Four estimates tested against bounds for the transverse-field Ising model on a star with four arms

The bonds ⟨ij⟩ are 1–2, 1–3, 1–4, 1–5. With Pauli matrices, H = Σ J ZᵢZⱼ − Σ h Xᵢ. On which side of the lowest eigenvalue E₀ do the usual estimates from three moments of a state φ fall?
  (a) J = 2; h = 1; φ is built from a configuration of lowest energy
  (b) J = −1; h = 2; φ is built from a configuration of lowest energy

Bounds are rounded outwards (lower ones down, upper ones up), while estimates and Ritz values are rounded to the nearest. Percentages come from the rounded numbers as printed.

(a) No off-diagonal element is positive, so by Perron–Frobenius some ground state is nonnegative and has every symmetry. Up to the site permutations (2 3 4 5) and (2 3), and flipping all spins, the amplitudes (with their weights) are ψ₁ on ↑↑↑↑↑ (2), ψ₂ on ↓↑↑↑↑ (2), ψ₃ on ↑↓↑↑↑ (8), ψ₄ on ↓↓↑↑↑ (8), ψ₅ on ↑↓↓↑↑ (12). The weight w counts the configurations that share an amplitude. H is symmetric for the squared norm Σ wψ², and ⟨H⟩ = Σ wψ(Hψ)/Σ wψ². On the amplitudes, H acts as
  (Hψ)₁ = 8ψ₁ − ψ₂ − 4ψ₃
  (Hψ)₂ = −ψ₁ − 8ψ₂ − 4ψ₄
  (Hψ)₃ = −ψ₁ + 4ψ₃ − ψ₄ − 3ψ₅
  (Hψ)₄ = −ψ₂ − ψ₃ − 4ψ₄ − 3ψ₅
  (Hψ)₅ = −2ψ₃ − 2ψ₄ − ψ₅

φ = (0, 1, 0, 0, 0) has Hφ = (−1, −8, 0, −1, 0) and H²φ = (0, 69, 2, 12, 2). Its means of H, H² and H³ are −16/2, 138/2, −1200/2, so its energy is η = −8, with variance σ² = 5 and third central moment κ = 32. In the span of φ and Hφ, the Ritz values are η + y ± √(y² + σ²) with y = κ/(2σ²), here −24/5 ± √(256/25 + 5) ≈ −8.704, −0.896, and φ's squared overlap with the lower state is p = [1 + y/√(y² + σ²)]/2 ≈ 0.910.

For any positive ψ, the lowest level is a weighted average of the entry-by-entry ratios Hψ/ψ, as the overlap of ψ with that nonnegative ground state shows. So the least ratio is a lower bound (Barta), while ⟨H⟩ is an upper bound. ψ = (4, 51, 3, 13, 4) gives Hψ = (−31, −464, −17, −118, −36), with ratios of about −7.75, −9.10, −5.67, −9.08, −9. The least gives E₀ ≥ −464/51 ≥ −9.0981, and ⟨H⟩ = (−248 − 47328 − 408 − 12272 − 1728)/(32 + 5202 + 72 + 1352 + 192) ≤ −9.0487.

Hence −9.0981 ≤ E₀ ≤ −9.0487, a gap of 4.7% of the trial energy's depth below the best unsymmetrized configuration (at −8). Numerically (uncertified) E₀ ≈ −9.0606, so the lower bound has 76% of the slack.

Set against that enclosure, the estimates from φ (with the Ritz values and p unrounded) are
  Weinstein, η − σ: −10.236, below E₀
  Temple, η − σ²/(β − η) with the upper Ritz value for β: −8.704, above E₀
  Davidson, which multiplies the lower Ritz value's gain on η by 2 − p: −8.767, above E₀
  connected moments, η − σ⁴/κ: −8.781, above E₀
Temple's formula has returned the lower Ritz value, an upper bound: it needs a β that is at most the second level.

(b) Now
  (Hψ)₁ = −4ψ₁ − 2ψ₂ − 8ψ₃
  (Hψ)₂ = −2ψ₁ + 4ψ₂ − 8ψ₄
  (Hψ)₃ = −2ψ₁ − 2ψ₃ − 2ψ₄ − 6ψ₅
  (Hψ)₄ = −2ψ₂ − 2ψ₃ + 2ψ₄ − 6ψ₅
  (Hψ)₅ = −4ψ₃ − 4ψ₄ − 2ψ₅

φ = (1, 0, 0, 0, 0) has Hφ = (−4, −2, −2, 0, 0) and H²φ = (36, 0, 12, 8, 8). Its means of H, H² and H³ are −8/2, 72/2, −480/2, so η = −4, with σ² = 20 and κ = 64. The Ritz values are −12/5 ± √(64/25 + 20) ≈ −7.150, 2.350, and p ≈ 0.668.

ψ = (57, 22, 41, 25, 31) gives Hψ = (−600, −226, −432, −262, −326), with ratios of about −10.53, −10.27, −10.54, −10.48, −10.52. The least gives E₀ ≥ −432/41 ≥ −10.5366, and ⟨H⟩ = (−68400 − 9944 − 141696 − 52400 − 121272)/(6498 + 968 + 13448 + 5000 + 11532) ≤ −10.5141.

Hence −10.5366 ≤ E₀ ≤ −10.5141, a gap of 0.35% of the trial energy's depth below the best unsymmetrized configuration (at −4). Numerically E₀ ≈ −10.5143, so the lower bound has over 99% of the slack.

Set against that enclosure, the estimates from φ (with the Ritz values and p unrounded) are
  Weinstein: −8.472, above E₀
  Temple: −7.150, above E₀
  Davidson: −8.194, above E₀
  connected moments: −10.250, above E₀
Weinstein's interval η ± σ always holds some level, but here not the lowest.